Energy bounds for the spin-½ Heisenberg chain with period-doubling bonds

An infinite chain has spins Sₙ of length ½ (ħ = 1). A bond of type A adds −Sₙ·Sₙ₊₁ to H, and one of type B adds Sₙ·Sₙ₊₁. The letters are those of the infinite word that A → AB, B → AA generates. Bound the ground-state energy per site, e.

Bounds are rounded outwards (lower ones down, upper ones up). Gaps come from the printed bounds.

The word begins ABAAABABABAAABAAABAAABAB. The letter counts transform by [[1, 2], [1, 0]], with leading eigenvalue 2, so A and B have frequencies 2/3 and 1/3. Counting longer words in the substituted ones gives theirs likewise. Share each term equally among the windows of three spins that hold it. H is the sum of the windows' operators, so e is at least the mean of their lowest levels.

bonds | frequency | operator | lowest level
AA | 1/3 | −0.5 S₁·S₂ − 0.5 S₂·S₃ | −0.25
AB | 1/3 | −0.5 S₁·S₂ + 0.5 S₂·S₃ | −√3/4 ≈ −0.43301
BA | 1/3 | 0.5 S₁·S₂ − 0.5 S₂·S₃ | −√3/4 ≈ −0.43301

So e ≥ −0.3721.

On four spins equal shares give −0.3710. Shares may depend on the word, if they still add up along the chain. These optimized and rounded ones do better:

bonds | frequency | operator | lowest level
AAA | 1/6 | −S₂·S₃ | −0.25
AAB | 1/6 | −S₂·S₃ + 0.5 S₃·S₄ | (1 − 2√7)/8 ≈ −0.53644
ABA | 1/3 | 0 | 0
BAA | 1/6 | 0.5 S₁·S₂ − S₂·S₃ | (1 − 2√7)/8 ≈ −0.53644
BAB | 1/6 | 0.5 S₁·S₂ − S₂·S₃ + 0.5 S₃·S₄ | −√3/2 ≈ −0.86603

So e ≥ −0.3649.

On five spins equal shares give −0.3617. These optimized and rounded ones do better:

bonds | frequency | operator | lowest level
AAAB | 1/6 | 0 | 0
AABA | 1/6 | −0.5 S₁·S₂ − 0.8 S₂·S₃ + 0.5 S₃·S₄ − 0.2 S₄·S₅ | −0.6471
ABAA | 1/6 | −0.2 S₁·S₂ + 0.5 S₂·S₃ − 0.8 S₃·S₄ − 0.5 S₄·S₅ | −0.6471
ABAB | 1/6 | −0.2 S₁·S₂ + 0.4 S₂·S₃ − 0.3 S₃·S₄ + 0.1 S₄·S₅ | −0.4168
BAAA | 1/6 | 0 | 0
BABA | 1/6 | 0.1 S₁·S₂ − 0.3 S₂·S₃ + 0.4 S₃·S₄ − 0.2 S₄·S₅ | −0.4168

So e ≥ −0.3547.

From above, cut the chain into blocks in symmetrized ground states, so that cut bonds average to zero. For example, open blocks have ground energies −0.250 for A, −0.750 for B, −0.750 for AAA, −1.105 for AAB, −1.073 for ABA and −1.573 for BAB. Optimized cuts give e ≤ −0.291 for blocks of up to 2 spins, −0.315 for 4, −0.325 for 6, −0.331 for 8, −0.333 for 10, −0.335 for 12 and −0.3376 for 14. With up to six, the main blocks are BAAAB (28% of the spins), AABAA (25%) and BABAB (19%). After 10 substitutions A and B become blocks of 1024 and 1024 spins that tile the chain with the frequencies of A and B. On them, matrix-product states of bond dimension 16 have energies of at most −353.16 and −353.16, so the mean energy over the mean length gives e ≤ −0.3448.

In the optimized lower bounds below, each window may pass to the next any operator on their common spins, which can beat the shares printed above. A gap is the distance to −0.3448, as a fraction of |e| ≈ 0.3448.

spins | words | equal shares | gap | optimized | gap | time
3 | 3 | −0.3721 | 7.9% | −0.3721 | 7.9% | 0.05 s
4 | 5 | −0.3710 | 7.6% | −0.3647 | 5.8% | 0.2 s
5 | 6 | −0.3617 | 4.9% | −0.3543 | 2.8% | 0.3 s
6 | 8 | −0.359 | 4.1% | −0.3491 | 1.2% | 0.7 s
7 | 10 | −0.357 | 3.5% | −0.3480 | 0.93% | 1 s
8 | 11 | −0.356 | 3.2% | −0.3471 | 0.67% | 7 s

Hence −0.3471 ≤ e ≤ −0.3448. The lower bound comes from the optimized windows of eight spins in this table, by a separate certificate that is not printed.